Proving Temple's hypothesis for ¹Σ⁺, ³Σ⁺ and ³Π in He₂H₃⁵⁺ (line, R = 1.5 bohr)

Two electrons move in the continuum around fixed nuclei: He(1), He(2), H(1), H(2) and H(3) lie on a line in that order, with spacing R, where R = 1.5. In atomic units Ĥ = h₁ + h₂ + 1/r₁₂, with h = −∇²/2 − 2/r_He(1) − 2/r_He(2) − 1/r_H(1) − 1/r_H(2) − 1/r_H(3). Energies omit the nuclear repulsion, 2·1/1.5 + 2/1.5 + 4/1.5 + 1/3 + 2·2/3 + 2·2/4.5 + 2/6 ≈ 8.222. The point group is C∞v, of whose rotations about the z axis only multiples of 45° are used to sort the states. In each of the sectors ¹Σ⁺ (totally symmetric), ³Σ⁺ and ³Π (transforming like x), the levels are E₀ ≤ E₁ ≤ …, with each multiplet counted once. How much repulsion must a bound on E₁ keep for Temple's inequality to bound E₀?

Bounds are rounded outwards (lower ones and ρ down, upper ones up). Gaps and widths come from the printed numbers, and the gaps are rounded up.

For a normalized ψ of K symmetrized correlated Gaussians, λ = ⟨Ĥ⟩ is an upper bound and r = (Ĥ − λ)ψ is the residual. If λ < ρ ≤ E₁, then (Ĥ − E₀)(Ĥ − ρ) ≥ 0, which gives Temple's E₀ ≥ λ − ‖r‖²/(ρ − λ). Even with half its kinetic energy, h is certified to stay above −7.9. So with T the electrons' kinetic energy and any s > 0, Ĥ + c ≥ (T + s)/2 for c = 15.8 + s/2. Dividing the product by Ĥ + c discounts the residual's short wavelengths, and gives the weighted bound E₀ ≥ λ − μ(ρ + c)/(ρ − λ) for a certified μ ≥ 2⟨r|(T + s)⁻¹|r⟩. Both norms are rounded up far enough to cover the rounding of λ.

The states of h below −1.35 are counted by the eigenvalues above 1 of its Birman–Schwinger kernel. Expanding that in 1425 Sturmians, with a bound on the rest, shows that eigenvalue number 19 is at most 0.988, so there are only 18: 8×σ + 4×π + δ. Gaussian orbitals |i⟩ approximate those, and 4×σ + 2×π more, marked °, allow for correlation. Bounds on their residuals prove h ≥ Σ eᵢ|i⟩⟨i| − 1.35(1 − P), where P projects on all 26. These are the main ones used below, with their radius about the centre of charge, their mean inverse distance from each kind of centre (which shows where they sit) and their e:

orbital | √⟨r²⟩ | ⟨1/r_He(1)⟩ | ⟨1/r_He(2)⟩ | ⟨1/r_H(1)⟩ | ⟨1/r_H(2)⟩ | ⟨1/r_H(3)⟩ | e
1σ | 1.50 | 0.98 | 1.77 | 0.60 | 0.31 | 0.21 | −4.667
2σ | 2.12 | 1.67 | 0.98 | 0.55 | 0.29 | 0.20 | −3.797
3σ | 1.79 | 0.42 | 0.66 | 1.09 | 0.87 | 0.42 | −3.086
4σ | 2.65 | 0.32 | 0.50 | 0.71 | 0.92 | 0.76 | −2.475
1π | 2.0 | 0.56 | 0.73 | 0.51 | 0.32 | 0.22 | −2.475
5σ | 2.6 | 0.51 | 0.59 | 0.46 | 0.30 | 0.22 | −2.013
2π | 2.5 | 0.44 | 0.46 | 0.52 | 0.44 | 0.29 | −1.960
6σ | 3.3 | 0.40 | 0.44 | 0.48 | 0.56 | 0.74 | −1.810
7σ | 3.6 | 0.52 | 0.39 | 0.34 | 0.39 | 0.29 | −1.653
3π | 3.2 | 0.39 | 0.42 | 0.40 | 0.41 | 0.34 | −1.597
8σ | 3.3 | 0.37 | 0.45 | 0.45 | 0.35 | 0.33 | −1.511
5π° | 2.8 | 0.76 | 0.57 | 0.44 | 0.28 | 0.20 | −1.000

Without repulsion a configuration has its bare energy, the sum of its e. A state with an electron outside P is only known to lie above −4.667 − 1.35 = −6.017, a ceiling on every bound from these orbitals. Bazley's projection restores part of the repulsion: by Cauchy–Schwarz, 1/r₁₂ is at least the operator that is (Q r₁₂ Q)⁻¹ on a set Q of configurations and 0 elsewhere, so that replacement lowers every level. A bound is set either by an eigenvalue of the matrix inside Q or by something left outside. Q starts from the lowest two configurations. Each later step adds the lowest one outside if that holds the bound down, and otherwise the one that gains most at that step. The first few give a certificate: with their bare energies D on a diagonal and a rounded matrix M ≥ Q r₁₂ Q, completing squares in D + M⁻¹ − x leaves as many negative ones as there are eigenvalues below x. That is done with the exact M⁻¹ and shown rounded, without terms under 0.0005, and rounding M and x can leave it a little below the table's row for the same configurations. The conclusions use each table's last row, and not these short certificates. Each table also shows how far below λ the two bounds on E₀ fall with that ρ, rounded up.

¹Σ⁺ has 12·13/2 (σ⊗σ) + 6·7/2 (π⊗π) + 1·2/2 (δ⊗δ) = 100 configurations. With K = 256 (67 s), λ = −8.348850, ‖r‖² = 0.171, s = 5, c = 18.3 and μ = 1.08×10⁻⁵.

added to Q | its bare energy | ρ set by | ρ | ρ − λ | Temple gap | weighted gap
nothing |  | 1σ 2σ | −8.464 | −0.115150 | no bound | no bound
(1σ)² | −4.667 − 4.667 = −9.334 | 1σ 2σ | −8.464 | −0.115150 | no bound | no bound
1σ 2σ | −4.667 − 3.797 = −8.464 | 1σ 3σ | −7.753 | 0.595850 | 0.287 | 0.000192
1σ 3σ | −4.667 − 3.086 = −7.753 | Q's matrix | −7.640 | 0.708850 | 0.242 | 0.000163
1σ 7σ | −4.667 − 1.653 = −6.320 | Q's matrix | −7.634 | 0.714850 | 0.240 | 0.000162
1σ 6σ | −4.667 − 1.810 = −6.477 | Q's matrix | −7.628 | 0.720850 | 0.238 | 0.000160
2σ 5σ | −3.797 − 2.013 = −5.810 | Q's matrix | −7.621 | 0.727850 | 0.235 | 0.000159
all 100 |  | Q's matrix | −7.577 | 0.771850 | 0.222 | 0.000151

In this order it takes two configurations to lift ρ above λ. For the first three, with x = −7.642:

rows of M | rows of M⁻¹, to four decimals | diagonal of D + M⁻¹ − x
1.205  −0.137  −0.271 | 0.8661  0.1136  0.1036 | −0.8259
−0.137  1.234  −0.208 | 0.1136  0.8368  0.0821 | 0.0148
−0.271  −0.208  2.494 | 0.1036  0.0821  0.4191 | 0.3081

The quadratic form is about −0.826(v₁ − 0.138v₂ − 0.125v₃)² + 0.321(v₃ + 0.300v₂)² + 0.0015v₂². Outside Q nothing is below (2σ)² at −7.594, so E₁ ≥ −7.642, against the table's −7.640.

³Σ⁺ has 12·11/2 (σ⊗σ) + 6·5/2 (π⊗π) = 81 configurations. With K = 256 (68 s), λ = −7.862457, ‖r‖² = 0.168, s = 5, c = 18.3 and μ = 1.30×10⁻⁵.

added to Q | its bare energy | ρ set by | ρ | ρ − λ | Temple gap | weighted gap
nothing |  | 1σ 3σ | −7.753 | 0.109457 | 1.54 | 0.001253
1σ 2σ | −4.667 − 3.797 = −8.464 | 1σ 3σ | −7.753 | 0.109457 | 1.54 | 0.001253
1σ 3σ | −4.667 − 3.086 = −7.753 | Q's matrix | −7.356 | 0.506457 | 0.332 | 0.000281
1σ 4σ | −4.667 − 2.475 = −7.142 | Q's matrix | −7.346 | 0.516457 | 0.326 | 0.000276
2σ 3σ | −3.797 − 3.086 = −6.883 | Q's matrix | −7.341 | 0.521457 | 0.323 | 0.000274
1σ 8σ | −4.667 − 1.511 = −6.178 | Q's matrix | −7.339 | 0.523457 | 0.321 | 0.000273
2σ 6σ | −3.797 − 1.810 = −5.607 | Q's matrix | −7.338 | 0.524457 | 0.321 | 0.000272
all 81 |  | Q's matrix | −7.330 | 0.532457 | 0.316 | 0.000268

Dropping the repulsion already gives ρ > λ. For the first three, with x = −7.346:

rows of M | rows of M⁻¹, to four decimals | diagonal of D + M⁻¹ − x
1.840  −0.192  0.023 | 0.5479  0.0428  0.0057 | −0.5701
−0.192  2.558  −0.745 | 0.0428  0.4210  0.0921 | 0.0140
0.023  −0.745  3.394 | 0.0057  0.0921  0.3148 | 0.5188

The quadratic form is about −0.570(v₁ − 0.075v₂ − 0.010v₃)² + 0.519(v₃ + 0.178v₂)² + 0.0007v₂². Outside Q nothing is below 2σ 3σ at −6.883, so E₁ ≥ −7.346.

³Π has 12·6 (σ⊗π) + 6·1 (π⊗δ) = 78 configurations. With K = 256 (130 s), λ = −6.57579, ‖r‖² = 0.133, s = 5, c = 18.3 and μ = 4.83×10⁻⁵. This ψ also reaches ³Φ, which Bazley's bound puts above −6.017.

added to Q | its bare energy | ρ set by | ρ | ρ − λ | Temple gap | weighted gap
nothing |  | 1σ 2π | −6.627 | −0.05121 | no bound | no bound
1σ 1π | −4.667 − 2.475 = −7.142 | 1σ 2π | −6.627 | −0.05121 | no bound | no bound
1σ 2π | −4.667 − 1.960 = −6.627 | 2σ 1π | −6.272 | 0.30379 | 0.438 | 0.00192
2σ 1π | −3.797 − 2.475 = −6.272 | 1σ 3π | −6.264 | 0.31179 | 0.427 | 0.00187
1σ 3π | −4.667 − 1.597 = −6.264 | Q's matrix | −6.249 | 0.32679 | 0.407 | 0.00179
1σ 5π° | −4.667 − 1.000 = −5.667 | Q's matrix | −6.242 | 0.33379 | 0.399 | 0.00175
2σ 3π | −3.797 − 1.597 = −5.394 | Q's matrix | −6.239 | 0.33679 | 0.395 | 0.00173
all 78 |  | Q's matrix | −6.232 | 0.34379 | 0.387 | 0.00170

In this order it takes two configurations to lift ρ above λ. For the first three, with x = −6.249:

rows of M | rows of M⁻¹, to four decimals | diagonal of D + M⁻¹ − x
1.949  −0.222  0.119 | 0.5193  0.0410  −0.0251 | −0.3737
−0.222  2.700  −0.187 | 0.0410  0.3758  0.0304 | −0.0022
0.119  −0.187  2.154 | −0.0251  0.0304  0.4683 | 0.4453

The quadratic form is about 0.445(v₃ − 0.056v₁ + 0.068v₂)² − 0.375(v₁ − 0.114v₂)² + 0.0006v₂². Outside Q nothing is below 1σ 3π at −6.264, so E₁ ≥ −6.264.

Below, E₀ is enclosed by λ and the smallest gap. Separate Ritz calculations bound E₁ from above. The width of E₀'s enclosure is given relative to the ionization energy (the ion's ground energy, from a separate trial function, less this level's upper bound: −4.665 + 8.348 = 3.683 for ¹Σ⁺, −4.665 + 7.862 = 3.197 for ³Σ⁺, −4.665 + 6.575 = 1.910 for ³Π).

sector | leading configurations of E₀ → E₁ (uncertified) | E₀ | width | E₁ | E₁ − E₀
¹Σ⁺ | (1σ)² (92%) → 1σ 2σ (72%) | [−8.349001, −8.348850] | 0.0041% | [−7.577, −7.518] | [0.771, 0.832]
³Σ⁺ | 1σ 2σ (98%) → 1σ 3σ (94%) | [−7.862725, −7.862457] | 0.0084% | [−7.33, −7.317] | [0.532, 0.546]
³Π | 1σ 1π (95%) → 1σ 2π (91%) | [−6.57749, −6.57579] | 0.089% | [−6.232, −6.209] | [0.343, 0.369]

The lowest triplet is ³Σ⁺, as the same methods give ³Π ≥ −6.57749 and at least −6.017 in every other sector.